Frustrating spins 3/2 and 5/2 on an offset stack of two triangles

Sites 1, 6 have spin s = 3/2; sites 2, 3, 4, 5 have spin s = 5/2. H = Σ J Sᵢ·Sⱼ over 9 bonds:
J = 2 on 1–3, 4–6
J = 1 on 2–3, 2–4, 3–5, 4–5
J = x on 1–2, 3–4, 5–6
As x rises from 0, bound the first point x* at which the ground state's total spin changes.

Bounds are rounded outwards (lower ones down, upper ones up), and the intercepts and slopes of the states' lines are rounded up. Percentages come from the printed bounds.

Write H = A + xB. For x ≤ 0, Lieb–Mattis applies to the sublattices {1,2,5,6} and {3,4}, of spins 2×3/2 + 2×5/2 = 8 and 2×5/2 = 5, so S = 3. Let E be the lowest energy with S = 3, and F that of the other 13 sectors. Certified diagonalization (0.1 s) gives, at x = 0:
S | multiplets | energy ≥ | slope ⟨B⟩ ≤
0 | 66 | −33.334 | 5.847
1 | 186 | −37.990 | 6.617
2 | 276 | −42.423 | 9.638
3 | 324 | −46.399 | 12.828
4 | 328 | −42.255 | 12.926
5 | 296 | −37.092 | 13.027
6 | 240 | −30.918 | 13.128
The 7 sectors left out have energy ≥ −23.739.

Split B into solvable pieces:
  S₁·S₂ ≥ −(3/2)×(5/2 + 1) = −5.25; likewise S₅·S₆
  S₃·S₄ ≥ −(5/2)×(5/2 + 1) = −8.75
So B ≥ −2×5.25 − 8.75 = −19.25. By Weyl, F ≥ −42.423 − 19.25x while E's state at x = 0 gives E ≤ −46.398 + 12.828x, so x* ≥ 3.975/32.078 ≥ 0.123.

E and F are concave, so they lie above their chords and below their states' lines ⟨A⟩ + x⟨B⟩. The spin holds while one of E's lines is under F's chords, and has changed once one of F's lines is under E's chords. A coarse scan first finds the spin changed at x = 1, so start there.
x = 1: E ≥ −37.081 with line −34.512 − 2.568x, and F ≥ −37.966 (S = 2) with line −32.456 − 5.509x.
  −46.398 + 12.828x minus F's chord is −3.975 at 0 and 4.396 at 1, so x* ≥ 1×3.975/8.371 ≥ 0.47.
  −32.456 − 5.509x minus E's chord is 13.943 at 0 and −0.884 at 1, so x* ≤ 1×13.943/14.827 ≤ 0.95.
x = 0.7: E ≥ −38.23 with line −44.397 + 8.812x, and F ≥ −37.655 (S = 2) with line −39.692 + 2.913x.
  [0, 0.7] is safe: at worst, at 0.7, −38.228 < −37.655.
  −44.397 + 8.812x minus F's chord is −0.5736 at 0.7 and 2.381 at 1, so x* ≥ 0.7 + 0.3×0.5736/2.9546 ≥ 0.75.
  −32.456 − 5.509x minus E's chord is 1.9177 at 0.7 and −0.884 at 1, so x* ≤ 0.7 + 0.3×1.9177/2.8017 ≤ 0.91.
x = 0.8: E ≥ −37.47 with line −42.396 + 6.16x, and F ≥ −37.477 (S = 2) with line −37.902 + 0.533x.
  −42.396 + 6.16x minus F's chord is −0.429 at 0.7 and 0.009 at 0.8, so x* ≥ 0.7 + 0.1×0.429/0.438 ≥ 0.7979.
  −37.902 + 0.533x minus E's chord is 0.7011 at 0.7 and −0.0056 at 0.8, so x* ≤ 0.7 + 0.1×0.7011/0.7067 ≤ 0.7993.

So 0.7979 ≤ x* ≤ 0.7993. The width is 0.18% of the lower end, and Weyl's bound reached 15% of that end. To first order in x, S = 2 would cross at (−42.423 + 46.399)/(12.828 − 9.638) ≈ 1.25. Classical spins start to cant near 0.625. Further diagonalization finds a ground state with S = 2 at x = 0.801 and 1; S = 0 at x = 1.5, 2, 3, 5 and 10.